Pairing of 12 active electrons in shells of a circular disc: quasi-spin bounds

Above 14 frozen levels, the model keeps six levels at ε = 0, 1.2, 1.6, 2.6, 2.9, 4.6 (in model units), with room for Ω = 2, 2, 1, 2, 2, 2 time-reversed pairs. All 12 electrons are paired (seniority 0). With p_j pairs in level j, and S₊ = Σ S_j₊ creating a pair in any state,
H = 2.4 p₂ + 3.2 p₃ + 5.2 p₄ + 5.8 p₅ + 9.2 p₆ − G S₊S₋, G = 0.2.
Bound the lowest energy E in this sector.

Bounds are rounded outwards (lower ones down, upper ones up), and the terms that go into them to the safe side. Gaps come from the printed numbers, unless stated otherwise.

The levels are quasi-spins 1, 1, 1/2, 1, 1, 1, with S_j₊S_j₋ = p_j(Ω_j − p_j + 1). The Fermi sea p = (2, 2, 1, 1, 0, 0) gives E ≤ 13.2 − 0.2·(2·1 + 2·1 + 1·1 + 1·2) = 11.8. The total quasi-spin is ≤ 11/2, so its Casimir gives S₊S₋ ≤ 6·6 = 36 and E ≥ 13.2 − 0.2·36 = 6. The state φ that attains 36 fills each level to 6/11, and has energy (6/11)·48.4 − 7.2 ≤ 19.200.

Schur complement. The state φ draws 6 of 11 places without replacement, so its energy variance is (6·5/10)·[312.4/11 − (48.4/11)²] ≤ 27.12. Orthogonal to φ the quasi-spin is ≤ 9/2, so S₊S₋ ≤ 5·5 and H ≥ 13.2 − 0.2·25 = 8.2. The lower root of (19.2 − E)(8.2 − E) = 27.12 gives E ≥ 6.125.

Cauchy–Schwarz. Here the hole ordering S₊S₋ = S₋S₊ + 1 does better. With weights w = 0.07, 0.12, 0.08, 0.23, 0.25, 0.25 of sum 1, S₋S₊ ≤ Σ S_j₋S_j₊/w_j, so H ≥ Σ f_j(p_j) − 0.2 with convex f_j:
f₁ = −(0.2/0.07)(p + 1)(2 − p), increments 0, 5.714
f₂ = 2.4 p − (0.2/0.12)(p + 1)(2 − p), increments 2.400, 5.733
f₃ = 3.2 p − (0.2/0.08)(p + 1)(1 − p), increments 5.700
f₄ = 5.2 p − (0.2/0.23)(p + 1)(2 − p), increments 5.200, 6.939
f₅ = 5.8 p − (0.2/0.25)(p + 1)(2 − p), increments 5.800, 7.400
f₆ = 9.2 p − (0.2/0.25)(p + 1)(2 − p), increments 9.200, 10.800
The 6 smallest increments end at 5.733 (next: 5.800) and give p = (2, 2, 1, 1, 0, 0), so E ≥ 0 + 4.8 + 3.2 + 3.4608 − 1.6 − 1.6 − 0.2 ≥ 8.060.

Two-level pieces. Write H as a sum of five pieces, each with one step of the spectrum and a share of G, so that E is at least the sum of their minima. With q pairs above level k, a piece is tridiagonal in q, for two quasi-spins that Perron–Frobenius makes maximal.
k | piece | quasi-spins | q | lowest ≥
1 | 2.4 q − 0.002 S₊S₋ | 1, 9/2 | 4 to 6 | 9.5479
2 | 0.8 q − 0.036 S₊S₋ | 2, 7/2 | 2 to 6 | 0.9050
3 | 2 q − 0.122 S₊S₋ | 5/2, 3 | 1 to 6 | 0.0707
4 | 0.6 q − 0.038 S₊S₋ | 7/2, 2 | 0 to 4 | −0.6401
5 | 3.4 q − 0.002 S₊S₋ | 9/2, 1 | 0 to 2 | −0.0481
Piece 1 has diagonal (9.548, 11.946, 14.352) and off-diagonal −0.002·(√50, √48). Shifted by −9.5479, its pivots are 0.000100, 0.398, 4.8 > 0.
Piece 2 has diagonal (1.024, 1.644, 2.408, 3.316, 4.368) and off-diagonal −0.036·(√60, √96, √90, √48). Shifted by −0.9050, its pivots are 0.119, 0.0856, 0.0488, 0.0194, 0.26 > 0.
Piece 5 has diagonal (−0.048, 3.346, 6.748) and off-diagonal −0.002·(√48, √50). Shifted by 0.0481, its pivots are 0.000100, 1.47, 6.8 > 0.
Summing all five, E ≥ 9.835.

Barta. No off-diagonal element of H is positive, so E is at least the least local energy Hψ/ψ of any ψ > 0. With the amplitude Π x_j^p_j on each placement of the 6 pairs, Hψ/ψ = Σ 2ε_j p_j − G[6 + (Σ p_j/x_j)(Σ (Ω_j − p_j) x_j)]. For x = 1, 0.91, 0.842, 0.324, 0.205, 0.133, the five lowest of the 96 fillings p and the highest are
(2, 2, 0, 0, 2, 0): 16.4 − 0.2·(6 + 13.9539·1.756) ≥ 10.299
(2, 0, 0, 2, 2, 0): 22 − 0.2·(6 + 17.929·2.928) ≥ 10.300
(2, 2, 1, 0, 1, 0): 13.8 − 0.2·(6 + 10.2635·1.119) ≥ 10.303
(2, 2, 1, 1, 0, 0): 13.2 − 0.2·(6 + 8.4719·1) ≥ 10.305
(0, 0, 0, 2, 2, 2): 40.4 − 0.2·(6 + 30.9666·4.662) ≥ 10.326
(0, 2, 1, 1, 0, 2): 31.6 − 0.2·(6 + 21.5095·2.734) ≥ 18.638
So E ≥ 10.299.

The projected BCS state (S₁₊ + 0.58 S₂₊ + 0.45 S₃₊ + 0.14 S₄₊ + 0.09 S₅₊ + 0.03 S₆₊)⁶|0⟩/6! has a squared norm of about 0.00168, the t⁶ coefficient of (1 + t)² (1 + 0.3364 t)² (1 + 0.2025 t) (1 + 0.0196 t)² (1 + 0.0081 t)² (1 + 0.0009 t)². It has ⟨p⟩ ≈ 1.96, 1.89, 0.914, 0.810, 0.372, 0.0442 and, from unrounded values, Σ 2ε_j⟨p_j⟩ ≤ 14.25356 and ⟨S₊S₋⟩ ≥ 16.4232, so E ≤ 14.25356 − 0.2·16.4232 ≤ 10.9690. Barta's least and greatest local energies Hψ/ψ for a converged ψ > 0 (96 components, 20 ms) give 10.9457 ≤ E ≤ 10.9458, with ⟨p⟩ ≈ 1.96, 1.90, 0.917, 0.809, 0.365, 0.0454. That upper bound is a gain of 0.8542 on the sea, of which this projected state misses 2.7%.

The column G = 0.2 gives the gap from each lower bound above to 10.9458, as a share of that gain. The other two use their own gains, and retuned, unrounded bounds.
method | G = 0.05 | G = 0.2 | G = 0.8 | time
Casimir | 3344% | 579% | 79% | <1 ms
Schur | 6475% | 564% | 38% | <1 ms
Cauchy–Schwarz | 1490% | 338% | 113% | 0.1 s
two-level pieces | 530% | 130% | 13% | 0.1 s
Barta | 211% | 76% | 8.0% | 50 ms